Densest packings on the Lieb lattice that avoid given separations

The infinite Lieb lattice consists of the integer points (x, y) with no odd coordinate (type A) or one (type B), with metric R² = x² + y². Each site has an occupation n = 0 or 1. Pairs fall into symmetry classes, and no two particles may form a pair of an excluded class.

class | R² | example | pairs per site
1 | 1 | (0,0) to (1,0), A–B | 4/3
2 | 2 | (1,0) to (0,1), B–B | 4/3
3 | 4 | (0,0) to (2,0), A–A | 2/3
3′ | 4 | (−1,0) to (1,0), B–B, a site at its midpoint | 2/3
3″ | 4 | (0,1) to (2,1), B–B, no site at its midpoint | 2/3
4 | 5 | (0,0) to (2,1), A–B | 8/3
5 | 8 | (−1,0) to (1,2), B–B | 4/3
5′ | 8 | (0,0) to (2,2), A–A | 2/3

Bound the greatest density θ of this hard-core gas, over all configurations, when the excluded classes are {1, 2, 3, 3′, 3″}, {1, 2, 3, 3′, 3″, 4}, {1, 2, 3, 3′, 3″, 4, 5} or {1, 2, 3, 3′, 3″, 4, 5, 5′}.

An inequality that holds in every state of a small cluster can be averaged over all the cluster's symmetry images. That makes it a linear constraint on θ = ⟨n⟩ in any configuration, periodic or not. Below, a, b, c, … are the values on a cluster's sites, in order, and brackets give the classes of their pairs. In terms of the densities on each type of site, θ = (θ_A + 2θ_B)/3.

Excluding {1, 2, 3, 3′, 3″}.
On the centred square a (0,−1), b (−1,0), c (0,0), d (1,0), e (0,1) [types BBABB; all pairs excluded], only one particle fits, so 1 − θ_A − 4θ_B ≥ 0. Hence θ ≤ 1/3.
On the 6-site cluster a (0,0), b (1,0), c (2,0), d (0,1), e (2,1), f (1,2) [types ABABBB; ab, ac, ad, bc, bd, be, bf, ce, de, df, ef excluded; ae, af, cd, cf in a further class 4, with R² = 5], ⟨f(1−a)(1−c) + (1−a)(1−b)(1−c)(1−d)(1−e)⟩ = 1 − 2θ_A − 2θ_B ≥ 0. With the constraints so far, θ ≤ 2/9.
With particles only where x + 2y ≡ 0 mod 6 (9-site cell), θ = 2/9 is attained.

Excluding {1, 2, 3, 3′, 3″, 4}.
On a (0,0), b (1,0), c (2,0), d (0,1), e (2,1), f (1,2) [types ABABBB; all pairs excluded], only one particle fits, so 1 − 2θ_A − 4θ_B ≥ 0. With the constraints so far, θ ≤ 1/6.
With particles only at (1,0), with periods (2,2), (2,−2) (6-site √2×√2 cell), θ = 1/6 is attained.

Excluding {1, 2, 3, 3′, 3″, 4, 5}. The bound θ ≤ 1/6 still holds.
With particles only where x + y ≡ 0 mod 4 (6-site √2×√2 cell), θ = 1/6 is attained.

Excluding {1, 2, 3, 3′, 3″, 4, 5, 5′}.
On a (0,−1), b (2,−1), c (−1,0), d (0,0), e (1,0), f (2,0), g (0,1), k (2,1), l (0,2), m (1,2), o (2,2) [types BBBABABBABA], add these lines, whose means follow the arrows:
  −l − 2(d + f) → −5θ_A
  −2(a + e + g + k + m) → −10θ_B
  al − bo → 0, in a further class 6, with R² = 9
  2am − 2bc → 0, in a further class 7, with R² = 10
  co − bl → 0, in a further class 8, with R² = 13
Over 23 allowed states the least sum is −2, so 2 − 5θ_A − 10θ_B ≥ 0. With the constraints so far, θ ≤ 2/15.
With particles only where 3x + y ≡ 1 mod 10 (15-site √5×√5 cell), θ = 2/15 is attained.

excluded classes | sites in the largest cluster that the bound uses | upper bound | packing's density | gap relative to that density
{1, 2, 3, 3′, 3″} | 6 | 2/9 | 2/9 | 0
{1, 2, 3, 3′, 3″, 4} | 6 | 1/6 | 1/6 | 0
{1, 2, 3, 3′, 3″, 4, 5} | 6 | 1/6 | 1/6 | 0
{1, 2, 3, 3′, 3″, 4, 5, 5′} | 11 | 2/15 | 2/15 | 0